10 repelling beads joined by 20 springs into a circulant graph

Classical beads a to j move in a plane. Each of the springs ab, ae, ag, ai, bc, bh, bj, cd, cf, ci, de, dg, dj, ef, eh, fg, fj, gh, hi, ij has the energy r²/2, and each of the 45 pairs of beads adds −ln r, r being their distance. Springs can cross. Enclose the lowest energy E₀.

Bounds are rounded outwards (lower ones down, upper ones up), the best c down, and energies in other dimensions up. Unless stated otherwise, gaps come from the printed bounds, and shares of the gap are rounded so that they add up.

For any w > 0, −ln r ≥ m(w) − wr²/2 with m = (1 + ln w)/2, and equality at w = 1/r². Giving each pair a weight w leaves Σ m(w) plus a quadratic form in the positions, with the matrix Ω = L − L(w), where L is the springs' graph Laplacian and L(w) that of the weights. So Ω ⪰ 0 proves E₀ ≥ Σ m(w).

Equal weights. The degrees are 4, 4, 4, 4, 4, 4, 4, 4, 4, 4, and det(λ − L) = λ(λ − 4)⁵(λ² − 10λ + 20)². Its lowest nonzero root, 2.7639, must cover the eigenvalue 10w of L(w), so w = 0.2763 (rounded down) and E₀ ≥ −6.45.

Paths. There are 20, 25 pairs at graph distances D = 1, 2. Try w = c/D². By Cauchy–Schwarz a pair's r² is at most D times the sum of r² along a shortest path, so it loads each spring there by c/D, shared equally among such paths. The loads, divided by c, are
ab ae ag ai bc bh bj cd cf ci de dg dj ef eh fg fj gh hi ij: 1 + (5/2)/2 = 2.25
Loads up to 1 keep Ω ⪰ 0, so c ≈ 0.4444. The unrounded c gives m ≈ 0.0945, −0.5986 and E₀ ≥ −13.08. Testing Ω directly allows c = 0.6044, for −6.16.

Free weights. E is convex in the Gram matrix of the beads, so its minimum in 9 dimensions is easy to find, and its unrounded distances give the best w, here rounded down.
pairs | D | r | w | m | r in 2D
ab ae ag ai bc bh bj cd cf ci de dg dj ef eh fg fj gh hi ij | 1 | 1.500 | 0.444 | 0.0940 | 0.99–2.02
ac ad af aj bd be bf bg ce cg ch dh di ei ej fh fi gi gj hj | 2 | 2.171 | 0.212 | −0.2756 | 1.43–2.88
ah bi cj df eg | 2 | 1.207 | 0.686 | 0.3116 | 0.73–0.79
Ω has the diagonal 0.69, 0.69, 0.69, 0.69, 0.69, 0.69, 0.69, 0.69, 0.69, 0.69, and exact elimination finds only the positive pivots 0.690, 0.242, 0.01, 0.007, 0.005, 0.004, 0.003, 0.003, 0.003. So E₀ ≥ −2.08. Weights of 14 digits (<0.01 s) give −2.06, and with the best of 150 descents in 2D,
−2.06 ≤ E₀ ≤ 0.58.

Relative to the spring energy, which the virial theorem fixes at 22.5, the gap is 31% with equal weights, 61% with paths, 30% with the best c and 12% with free weights. The relaxed optimum spans 7 dimensions (numerically), with Σx² = 5.51, 5.51, 0.728, 0.728, 0.728, 0.728, 0.728 along its principal axes. The trial has Σx² = 7.85, 7.77. Of the gap, from unrounded values, 0.9% is the quadratic form Ω, and the tangents lose 99.1%, led by the rows of ab (39.2%), ah (30.8%) and ac (29.1%). The best energies found in 1D (10.76) and in 3D (−1.57) obey the same bound.